Choosing N-representability conditions beyond P, Q and G: 11 electrons in 8 orbitals of the radical N[S]

The radical H₂NS (SMILES N[S]). Its heavy atoms lie in the xy plane. Bond lengths in Å: N–S 1.64; N–H4 1.01. We keep 11 electrons in 8 localized ROHF/cc-pVDZ orbitals of the doublet, and freeze the other 14. Filled in the mean field: 1 = σ(N–S), 2 = σ(N–H4), 3 = s(S), 4 = π(N–S), 5 = pz(S). Half filled: 6 = π*(N–S). Empty: 7 = σ*(N–S), 8 = σ*(N–H4).

H = Σ h_pq E_pq + ½ Σ (pq|rs)(E_pq E_rs − δ_qr E_ps), where E_pq = a_p†a_q + b_p†b_q, and a and b annihilate up and down electrons. Our bounds are for this finite model, defined by these rounded integrals, with h_pq = h_qp, (pq|rs) = (qp|rs) = (rs|pq) and all others zero. Repulsion integrals under 15 were replaced by their mean field. All energies are in millihartree.
h11 = −5375, h22 = −4744, h33 = −4290, h44 = −4505, h55 = −3925, h66 = −3937, h77 = −4225, h88 = −3552, h12 = −233, h13 = −235, h16 = 18, h17 = −308, h18 = −44, h23 = 6, h24 = −28, h25 = −48, h26 = 16, h27 = −112, h28 = −634, h34 = 27, h37 = 346, h46 = −147, h47 = −11, h58 = −8, h67 = −13, h68 = −2, h78 = −30
(11|11) = 723, (11|22) = 465, (11|33) = 360, (11|44) = 532, (11|55) = 385, (11|66) = 396, (11|77) = 571, (11|88) = 438, (22|22) = 777, (22|33) = 225, (22|44) = 500, (22|55) = 250, (22|66) = 298, (22|77) = 404, (22|88) = 679, (33|33) = 552, (33|44) = 289, (33|55) = 470, (33|66) = 442, (33|77) = 413, (33|88) = 215, (44|44) = 543, (44|55) = 304, (44|66) = 357, (44|77) = 451, (44|88) = 457, (55|55) = 472, (55|66) = 395, (55|77) = 398, (55|88) = 238, (66|66) = 426, (66|77) = 403, (66|88) = 279, (77|77) = 522, (77|88) = 380, (88|88) = 662
(12|12) = 21, (13|13) = 16, (14|14) = 59, (15|15) = 18, (17|17) = 134, (18|18) = 21, (24|24) = 39, (27|27) = 19, (28|28) = 164, (35|35) = 98, (36|36) = 89, (37|37) = 56, (46|46) = 83, (47|47) = 26, (48|48) = 19, (56|56) = 22, (57|57) = 24, (67|67) = 23, (78|78) = 17
(11|12) = 22, (11|13) = 33, (11|17) = 103, (11|27) = 25, (11|28) = 116, (11|37) = −81, (11|46) = 53, (22|12) = 29, (22|17) = 125, (22|18) = 30, (22|26) = −19, (22|28) = 60, (22|37) = −47, (22|46) = 119, (22|47) = −29, (22|58) = 21, (33|17) = −77, (33|27) = 21, (33|28) = 25, (33|37) = 31, (33|46) = −80, (33|47) = 18, (33|58) = −17, (44|12) = 20, (44|17) = 104, (44|28) = 114, (44|37) = −55, (44|46) = 99, (44|78) = −18, (55|13) = 15, (55|17) = −59, (55|27) = 19, (55|28) = 27, (55|37) = −17, (55|46) = −56, (55|47) = 16, (66|17) = −25, (66|28) = 47, (66|46) = −38, (77|13) = 16, (77|17) = 49, (77|27) = 18, (77|28) = 97, (77|37) = −41, (77|46) = 18, (88|12) = 16, (88|17) = 117, (88|18) = 22, (88|26) = −16, (88|37) = −43, (88|46) = 104, (88|47) = −23, (88|58) = 23
(12|17) = 15, (12|18) = 16, (12|28) = 16, (13|37) = −26, (14|24) = 23, (14|36) = −20, (14|46) = 16, (14|67) = 24, (15|35) = 17, (15|57) = −18, (17|28) = 55, (17|46) = 78, (17|47) = −17, (18|78) = 16, (24|26) = 19, (24|48) = 21, (28|46) = 41, (34|36) = −33, (35|57) = −21, (46|47) = −15

How cheaply can we bound the energy E of the lowest doublet to within 0.4? The variational 2-RDM (two-electron reduced density matrix) lower bound, or bootstrap, is a semidefinite program. Its unknowns are the one- and two-body moments (expectation values), and it minimizes ⟨H⟩ under conditions that the true state meets. The moments that it finds, the minimizer, need not be those of any state. They can be taken real, and averaged over spin rotations. For an open shell, averaging over rotations makes the program smaller but the bound weaker. We start with the sum rules ⟨N⟩ = 11, ⟨E_pq N⟩ = 11⟨E_pq⟩ and ⟨S²⟩ = ¾, and with ⟨O†O⟩ ≥ 0 for every O that removes two electrons (the P condition), adds two (Q) or moves one (G). At each step we try further conditions, going on to larger ones, up to a limit, if none gains much. We shortlist them by their results, and from that list keep the cheapest that meets the target, or else the cheapest that gains at least three quarters as much as the best.

For orbital 1, say, α1 = a1†a1, β1 = b1†b1, α1′ = 1 − α1, n1 = E11, m1 = 2 − n1, q1 = n1 − 1, S1 is its spin, and z1, s1 and d1 project on zero, single and double occupation. A configuration lists the number of electrons in each orbital. The upper bound comes from a trial state, here the lowest doublet eigenvector, at −28391.879. Its main configurations, with their weights rounded down, are 22222100 96.7%, 12212210 0.83%, 20222102 0.67%, 22212200 0.52%, 02222120 0.48%, 11222111 0.16%. Numbers are computed in floating point unless they are called proved. Proved bounds are rounded outwards. Unproved energies and gains can be off by 1 in their last digit, as we round them so that they add up. Working uses the printed numbers, an expectation value given without working uses the unrounded moments, and a 0 may be a small number rounded.

Step 1. P, Q and G give −28395.465, which leaves a gap of 3.586. We show a few of the moments, rounded, in units of 10⁻⁴. We mostly pick ones that differ a lot from the trial state's, or that a test below depends on.
moment | meaning | trial state | minimizer
m1n8 | holes in σ(N–S) times electrons in σ*(N–H4) | 26 | 100
m2n8 | holes in σ(N–H4) times electrons in σ*(N–H4) | 307 | 347
m4n8 | holes in π(N–S) times electrons in σ*(N–H4) | 18 | 108
n7n8 | electrons in σ*(N–S) times electrons in σ*(N–H4) | 23 | 166
E73² | a pair from s(S) to σ*(N–S) | −631 | −788
E87² | a pair from σ*(N–S) to σ*(N–H4) | 30 | 82
E71E64 | electrons from σ(N–S) to σ*(N–S) and from π(N–S) to π*(N–S) | −1284 | −1404
Against the trial state, the minimizer changes the terms of H that move no electrons by +6.37. Among the others, it saves most on moving two electrons from σ(N–S) and π(N–S) to π*(N–S) and σ*(N–S) (−1.88), then a pair from s(S) to σ*(N–S) (−0.88), then a pair from σ(N–H4) to σ*(N–H4) (−0.88).

Erdahl's T1 condition is ⟨O†O + OO†⟩ ≥ 0 for any sum O of products of three annihilators. The three-body terms cancel. T2 is like T1, but for products of a creator followed by two annihilators. The negative eigenvalues of the whole T1 matrix, over spin orbitals, add up to −588 in those units, with most weight on products of the orbitals 128 (19%), 248 (14%), 667 (7%) and 268 (6%). Those of T2 add up to −3581, led by 7†28 (6%), 8†28 (2%), 8†78 (2%) and 7†17 (2%).

To find the numbered tests, we scan thousands of simple inequalities at the minimizer, and pick a few that it breaks, favouring short ones with a large estimated gain.

(1) This tests the amplitude for moving a pair from σ*(N–S) to σ*(N–H4) with the T2 operators u = b7†a2a8 and v = b8†a2a7, writing (u,v) for ⟨u†v + vu†⟩.
(u,u) = ⟨α2β7′α8 + α2′β7α8′⟩ = ⟨½ n8 + ¼ m2n7 − ¼ m2n8 − ¼ n7n8 + ⅓ S2·S7 + ⅓ S2·S8 + ⅓ S7·S8⟩ = ½(200) + ¼(82) − ¼(347) − ¼(166) + ⅓(−5) + ⅓(−18) + ⅓(4) ≈ −14.1, which is already impossible
(v,v) = ⟨α2α7β8′ + α2′α7′β8⟩ = ⟨½ n7 − ¼ m2n7 + ¼ m2n8 − ¼ n7n8 + ⅓ S2·S7 + ⅓ S2·S8 + ⅓ S7·S8⟩ = ½(308) − ¼(82) + ¼(347) − ¼(166) + ⅓(−5) + ⅓(−18) + ⅓(4) ≈ 172
(u,v) = ⟨−a8†b8†b7a7⟩ = ⟨−½ E87²⟩ = −½(82) = −41
For O = 4u + v, (O,O) = 16(−14.1) + 172 + 8(−41) ≈ −382, which is impossible. The trial state gives 128. Mixing in 382/510 ≈ 75% of the trial state would repair it, so alone it can close at most that much of the gap.

(2) This tests the spins and occupations of σ(N–S), σ(N–H4) and σ*(N–H4) with the T1 operators u = a1a2b8 and v = a1b2a8.
(u,u) = ⟨α1α2β8 + α1′α2′β8′⟩ = ⟨½ n8 + ¼ m1m2 − ¼ m1n8 − ¼ m2n8 + ⅓ S1·S2 − ⅓ S1·S8 − ⅓ S2·S8⟩ = ½(200) + ¼(34) − ¼(100) − ¼(347) + ⅓(−2) − ⅓(−1) − ⅓(−18) ≈ 2.4
(v,v) = ⟨α1β2α8 + α1′β2′α8′⟩ = ⟨½ n8 + ¼ m1m2 − ¼ m1n8 − ¼ m2n8 − ⅓ S1·S2 + ⅓ S1·S8 − ⅓ S2·S8⟩ = ½(200) + ¼(34) − ¼(100) − ¼(347) − ⅓(−2) + ⅓(−1) − ⅓(−18) ≈ 3.1
(u,v) = ⟨−a2†b8†b2a8⟩ = ⟨⅔ S2·S8⟩ = ⅔(−18) = −12
For O = u + v, (O,O) = 2.4 + 3.1 + 2(−12) = −18.5, which is impossible. The trial state gives 3.7. So alone it can close at most 18.5/22.2 ≈ 83% of the gap.

(3) An odd number of electrons in σ(N–H4), σ*(N–S) and σ*(N–H4) leaves a net spin. With Y = m2 + n7 − n8 − 1 and T = S2 − S7 + S8, Y + 2Tz is odd, so its square is at least 1, and averaging over rotations gives 3Y² + 4T² ≥ 3.
⟨Y²⟩ = ⟨1 − m2 − n7 + 3 n8 + 2 z2 + 2 d7 + 2 d8 + 2 m2n7 − 2 m2n8 − 2 n7n8⟩ = 10000 − 193 − 308 + 3(200) + 2(79) + 2(98) + 2(88) + 2(82) − 2(347) − 2(166) = 9767
⟨T²⟩ = ⟨¾ s2 + ¾ s7 + ¾ s8 − 2 S2·S7 + 2 S2·S8 − 2 S7·S8⟩ = ¾(34) + ¾(113) + ¾(24) − 2(−5) + 2(−18) − 2(4) ≈ 94
⟨3Y² + 4T² − 3⟩ = 3(9767) + 4(94) − 30000 = −323, which is impossible. The trial state gives 110.

Braces limit O to some orbitals. Three sets in braces give the orbitals for each of O's three factors. Doublet or quartet limits O to that spin. We can ask that a few orbitals have a positive reduced density matrix, with only the electron numbers and spins that the other orbitals can complete. Its higher moments are new unknowns, shared with any other condition on those orbitals. The Brillouin conditions are ⟨[H, E_pq]⟩ = 0, which holds in any eigenstate.
A condition's cost is its number of Lagrange multipliers: one for an equation or inequality, and r(r + 1)/2 for each spin block with r rows, which makes 6304 for P, Q and G. Its least eigenvalue is that of its matrix at the current minimizer, in the moments' units, with a row for each distinct product of operators. Its gain is the rise in the bound when we add it and solve again. A density matrix has a row for each allowed state. Higher moments are chosen to make the least eigenvalue as large as possible, even where kept conditions share them.
To search for good orbitals for a type of condition, we estimate the gains of many choices, solve with up to three of the most promising, and list the best. Other candidates may just take the orbitals of a numbered test. In all we solve with 13 conditions, and list 10.
condition | cost | least eigenvalue | gain
(2) alone | 1 | – | 0.169
(1) alone | 1 | – | 0.330
Brillouin conditions | 28 | – | 0.000
density matrix of {2,7,8} | 104 | −2.5 | 0.653
T1 on {7,8}{1,2,4}{1,2,4} | 192 | −20 | 0.552
T2 on {2,7,8}†{2,8}{7,8} | 276 | −26 | 0.567
density matrices of {1,6,7}, {2,4,6}, {2,4,8} and {2,7,8} | 416 | −2.5 | 0.868
T2 on {2,7,8} | 423 | −26 | 0.571
quartet T2 on {1,2,3,5,6,7,8}†{1,7,8}{2,7,8} | 903 | −27 | 0.829
doublet T1 on {7,8}{1,2,4,6}{2,4,6,7,8} | 1081 | −23 | 0.715
Nothing comes from the Brillouin conditions, since P, Q and G are the same in any orbitals, so that no rotation of the minimizer can lower its energy. We keep the density matrix of {2,7,8}, and the gap falls to 2.933.

Step 2.
moment | meaning | trial state | minimizer
d8 | σ*(N–H4) doubly occupied | 72 | 86
m4n8 | holes in π(N–S) times electrons in σ*(N–H4) | 18 | 92
n7n8 | electrons in σ*(N–S) times electrons in σ*(N–H4) | 23 | 80
E62E24 | electrons from σ(N–H4) to π*(N–S) and from π(N–S) to σ(N–H4) | −3 | −51
E71E64 | electrons from σ(N–S) to σ*(N–S) and from π(N–S) to π*(N–S) | −1284 | −1359

The negative eigenvalues of T1 add up to −334, led by 248 (17%), 128 (14%), 268 (11%) and 278 (7%). Those of T2 add up to −2238, led by 7†28 (3%), 4†28 (3%), 6†28 (3%) and 8†28 (2%).

(4) This tests the amplitude for moving an electron from π(N–S) to π*(N–S) with the T1 operators u = a2b4a8, v = b2a6a8 and w = b4a7a8.
(u,u) = ⟨α2β4α8 + α2′β4′α8′⟩ = ⟨½ n8 + ¼ m2m4 − ¼ m2n8 − ¼ m4n8 − ⅓ S2·S4 + ⅓ S2·S8 − ⅓ S4·S8⟩ = −1, which is already impossible
(v,v) = ⟨β2α6α8 + β2′α6′α8′⟩ = ⟨¼ m2 + ¼ n8 − ¼ m2q6 − ¼ m2n8 + ¼ q6n8 − ⅓ S2·S6 − ⅓ S2·S8 + ⅓ S6·S8⟩ = 24
(w,w) = ⟨β4α7α8 + β4′α7′α8′⟩ = ⟨½ m4 − ¼ m4n7 − ¼ m4n8 + ¼ n7n8 − ⅓ S4·S7 − ⅓ S4·S8 + ⅓ S7·S8⟩ = 58
(u,v) = ⟨−a6†b2†b4a2⟩ = ⟨⅙ E64m2 − ⅓ E62E24⟩ = 14
(u,w) = ⟨a7†a2β4′ − a7†a2α8⟩ = ⟨⅓ E72m4 − ⅙ E72n8 − ⅙ E74E42 + ⅙ E82E78⟩ = −7
(v,w) = ⟨a7†b4†b2a6⟩ = ⟨⅓ E42E76 + ⅙ E72E46⟩ = 3
For O = 5u − 2v + w, (O,O) = 25(−1) + 4(24) + 58 − 20(14) + 10(−7) − 4(3) = −233, which is impossible. The trial state gives 122. So alone it can close at most 233/355 ≈ 66% of the gap.

(5) This tests the amplitude for moving two electrons from σ(N–H4) and σ*(N–S) to σ(N–S) and σ*(N–H4) with the T2 operators u = b8†a7a8, v = b7†a1a7 and w = b2†a1a8.
(u,u) = ⟨α7α8β8′ + α7′α8′β8⟩ = ⟨½ n8 − d8 + ⅔ S7·S8⟩ = ½(201) − 86 + ⅔(1) ≈ 15.2
(v,v) = ⟨α1α7β7′ + α1′α7′β7⟩ = ⟨½ n7 − d7 + ⅔ S1·S7⟩ = ½(305) − 97 + ⅔(−79) ≈ 2.8
(w,w) = ⟨α1β2′α8 + α1′β2α8′⟩ = ⟨½ m1 − ¼ m1m2 − ¼ m1n8 + ¼ m2n8 + ⅓ S1·S2 + ⅓ S1·S8 + ⅓ S2·S8⟩ = ½(229) − ¼(34) − ¼(60) + ¼(342) + ⅓(−2) + ⅓(−1) + ⅓(−20) ≈ 169
(u,v) = ⟨a8†b7†b8a1⟩ = ⟨⅙ E71n8 + ⅓ E81E78⟩ = ⅙(27) + ⅓(−33) = −6.5
(u,w) = ⟨−a1†b8†b2a7⟩ = ⟨−⅙ E12E87 − ⅓ E82E17⟩ = −⅙(−84) − ⅓(201) = −53
(v,w) = ⟨−a8†b7†b2a7⟩ = ⟨−⅙ E82n7 − ⅓ E72E87⟩ = −⅙(−11) − ⅓(12) ≈ −2.2
For O = 3u + 2v + w, (O,O) = 9(15.2) + 4(2.8) + 169 + 12(−6.5) + 6(−53) + 4(−2.2) ≈ −88, which is impossible. The trial state gives 31.

We solve with 12 conditions, and list 10.
condition | cost | least eigenvalue | gain
(4) alone | 1 | – | 0.054
T1 on {8}{2,7}{4,6} | 46 | −17 | 0.106
T2 on {2,7,8}†{1,7}{1,8} | 276 | −9.9 | 0.055
T1 on {8}{1,2,4,7}{2,4,6,8} | 345 | −20 | 0.297
density matrices of {1,6,7}, {2,4,6}, {2,4,8} and {2,7,8} | 416 | −1.5 | 0.215
density matrices of {1,6,7}, {2,4,6}, {2,4,8} and {2,6,8} | 416 | −1.5 | 0.298
density matrix of {1,2,7,8} | 847 | −0.48 | 0.512
T1 on {1,2,4,7,8} | 875 | −14 | 0.392
quartet T2 on {1,2,3,4,5,7,8}†{1,7,8}{2,7,8} | 903 | −14 | 0.258
doublet T1 on {1,2,4}{1,2,8}{4,6,7,8} | 1081 | −20 | 0.403
We keep the density matrix of {1,2,7,8}, and the gap falls to 2.421.

Step 3.
moment | meaning | trial state | minimizer
m4n8 | holes in π(N–S) times electrons in σ*(N–H4) | 18 | 88
q6n8 | excess electrons in π*(N–S) times electrons in σ*(N–H4) | 14 | 79
E73² | a pair from s(S) to σ*(N–S) | −631 | −788
E62E24 | electrons from σ(N–H4) to π*(N–S) and from π(N–S) to σ(N–H4) | −3 | −45
E71E64 | electrons from σ(N–S) to σ*(N–S) and from π(N–S) to π*(N–S) | −1284 | −1329

The negative eigenvalues of T1 add up to −248, led by 248 (18%), 268 (12%), 278 (9%) and 478 (7%). Those of T2 add up to −1648, led by 4†28 (3%), 6†28 (2%), 8†28 (2%) and 2†24 (2%).

(6) This tests the amplitude for moving an electron from π(N–S) to π*(N–S) with the T1 operators u = a2b4a8 and v = b2a6a8.
(u,u) = ⟨α2β4α8 + α2′β4′α8′⟩ = ⟨½ n8 + ¼ m2m4 − ¼ m2n8 − ¼ m4n8 − ⅓ S2·S4 + ⅓ S2·S8 − ⅓ S4·S8⟩ = ½(193) + ¼(54) − ¼(329) − ¼(88) − ⅓(−2) + ⅓(−23) − ⅓(2) ≈ −1.9, which is already impossible
(v,v) = ⟨β2α6α8 + β2′α6′α8′⟩ = ⟨¼ m2 + ¼ n8 − ¼ m2q6 − ¼ m2n8 + ¼ q6n8 − ⅓ S2·S6 − ⅓ S2·S8 + ⅓ S6·S8⟩ = ¼(187) + ¼(193) − ¼(76) − ¼(329) + ¼(79) − ⅓(6) − ⅓(−23) + ⅓(5) ≈ 20.8
(u,v) = ⟨−a6†b2†b4a2⟩ = ⟨⅙ E64m2 − ⅓ E62E24⟩ = ⅙(−17) − ⅓(−45) ≈ 12.2
For O = 3u − v, (O,O) = 9(−1.9) + 20.8 − 6(12.2) = −69.5, which is impossible. The trial state gives 30. So alone it can close at most 69.5/99.5 ≈ 70% of the gap.

We solve with 27 conditions, and list 12. From a long list like this one we also drop some at random, but never the best of all.
condition | cost | least eigenvalue | gain
(6) alone | 1 | – | 0.052
doublet T1 on {8}{1,2,4,6}{1,2,4,6,7} | 300 | −18 | 0.154
density matrices of {1,6,7}, {2,4,6}, {2,4,8} and {2,6,8} | 416 | −1.5 | 0.296
quartet T2 on {1,2,4,6,7,8}†{1,4,7}{3,4,7} | 666 | −4.8 | 0.069
density matrix of {1,3,6,7} | 847 | −0.50 | 0.457
density matrix of {2,4,6,8} | 847 | −0.66 | 0.389
doublet T1 on {1,2,4}{1,2,8}{4,6,7,8} | 1081 | −18 | 0.213
density matrices of {1,3,6,7} and {2,4,6,8} | 1694 | −0.66 | 0.877
doublet T1 on {2,8}{1,2,4,5,6,7}{1,4,5,6,7,8} | 2628 | −20 | 0.363
T2 on {1,2,4,6,7,8}†{2,8}{2,4,6,7,8} | 5559 | −21 | 0.250
T2 on {1,2,4,6,7,8}†{2,7,8}{1,2,4,6,8} | 14874 | −23 | 0.436
all of T1 | 15792 | −22 | 0.785
We keep the density matrices of {1,3,6,7} and {2,4,6,8}, and the gap falls to 1.544.

Step 4. The unit is now 10⁻⁵.
moment | meaning | trial state | minimizer
m5 | holes in pz(S) | 114 | 351
m5q6 | holes in pz(S) times excess electrons in π*(N–S) | 16 | 329
S2·S5 | spin correlation of σ(N–H4) and pz(S) | −1 | 14
S4·S5 | spin correlation of π(N–S) and pz(S) | 0 | 33
E75² | a pair from pz(S) to σ*(N–S) | −4403 | −6981
Against the trial state, the minimizer changes the terms of H that move no electrons by +3.28. Among the others, it saves most on moving a pair from pz(S) to σ*(N–S) (−0.62), then two electrons from σ(N–S) and π(N–S) to π*(N–S) and σ*(N–S) (−0.61), then two electrons from σ(N–H4) and π(N–S) to π*(N–S) and σ*(N–H4) (−0.36).

The negative eigenvalues of T1 add up to −769, led by 248 (21%), 177 (11%), 477 (8%) and 288 (7%). Those of T2 add up to −8010, led by 7†28 (3%), 5†28 (2%), 4†37 (2%) and 7†17 (2%).

(7) While pz(S) holds one electron, the other orbitals have spin 0 or 1, to make ½ in all. Then S5·S = ½(S² + S5² − (S − S5)²) is ¾ or −¼. So S5·S ≤ ¾ s5.
⟨S5·S⟩ = ⟨¾ s5 + S1·S5 + S2·S5 + S3·S5 + S4·S5 + S5·S6 + S5·S7 + S5·S8⟩ = ¾(95) + 4 + 14 + 1 + 33 + 5 + (−1) + (−7) ≈ 120
⟨¾ s5 − S5·S⟩ = ¾(95) − 120 ≈ −49, which is impossible. The trial state gives 1.8.

T2′ extends T2 by letting each of its two squares add its own single annihilators, on any of the same orbitals, to O.
We solve with 7 conditions, and list 6.
condition | cost | least eigenvalue | gain
(7) alone | 1 | – | 0.032
(7) for every choice of orbitals | 8 | – | 0.032
T1 on {1,2,4,5,7,8} | 2695 | −33 | 0.102
doublet T1 | 14196 | −81 | 0.244
all of T1 | 15792 | −81 | 0.283
T2′ on {1,2,3,4,5,6,7}†{4,5,6,7}{1,3,4,7,8} | 43186 | −209 | 0.430
We keep T2′ on {1,2,3,4,5,6,7}†{4,5,6,7}{1,3,4,7,8}, and the gap falls to 1.114.

Step 5. The unit is now 10⁻⁴.
moment | meaning | trial state | minimizer
m5 | holes in pz(S) | 11 | 29
q6 | excess electrons in π*(N–S) | 160 | 191
s6 | π*(N–S) singly occupied | 9839 | 9807
E75² | a pair from pz(S) to σ*(N–S) | −440 | −602
E71E64 | electrons from σ(N–S) to σ*(N–S) and from π(N–S) to π*(N–S) | −1284 | −1307

The negative eigenvalues of T1 add up to −43, led by 278 (22%), 288 (12%), 177 (11%) and 248 (11%). Those of T2 add up to −297, led by 5†28 (6%), 2†28 (5%), 8†28 (3%) and 2†27 (3%).

condition | cost | least eigenvalue | gain
density matrices of {1,2,3}, {1,2,4}, {1,2,5} and {2,5,8} | 416 | −0.21 | 0.026
all of T1 | 15792 | −5.0 | 0.197
T2 on {1,2,3,4,5,7,8}†{2,5,7,8}{1,2,3,4,7,8} | 45402 | −4.2 | 0.124
We keep all of T1, and the gap falls to 0.917.

In one more step we solve with 3 conditions, but the one that we would keep narrows the gap by only 8%. We stop without it.

These five additions cost 61623, and fall short of the target. Leaving out each addition in turn would lose 0.000, 0.170, 0.136, 0.344 and 0.197. For comparison, P, Q and G would leave 1.864 with all of T1 at a cost of 15792, or 0.178 with all of T2′ at a cost of 164856.

For the member of the multiplet with Sz = S, which S₊ annihilates, instead of the average over rotations, P, Q and G alone would cost 18200 and leave an energy gap of 2.191.

For the conditions that we kept, the Lagrange multipliers write H as a constant plus terms with nonnegative expectation values (a sum-of-squares certificate, too long to print). Rounding them and the trial state, checking in exact arithmetic and rounding the result outwards proves −28392.797 ≤ E ≤ −28391.879.
Evaluating the certificate in the trial state shows where the remaining gap is, rounded so as to add up: 0.015 in P, 0.113 in Q, 0.321 in G, 0.002 in the density matrix of {2,7,8}, 0.072 in the density matrix of {1,2,7,8}, 0.057 in the density matrices of {1,3,6,7} and {2,4,6,8}, 0.225 in T2′ on {1,2,3,4,5,6,7}†{4,5,6,7}{1,3,4,7,8} and 0.112 in all of T1.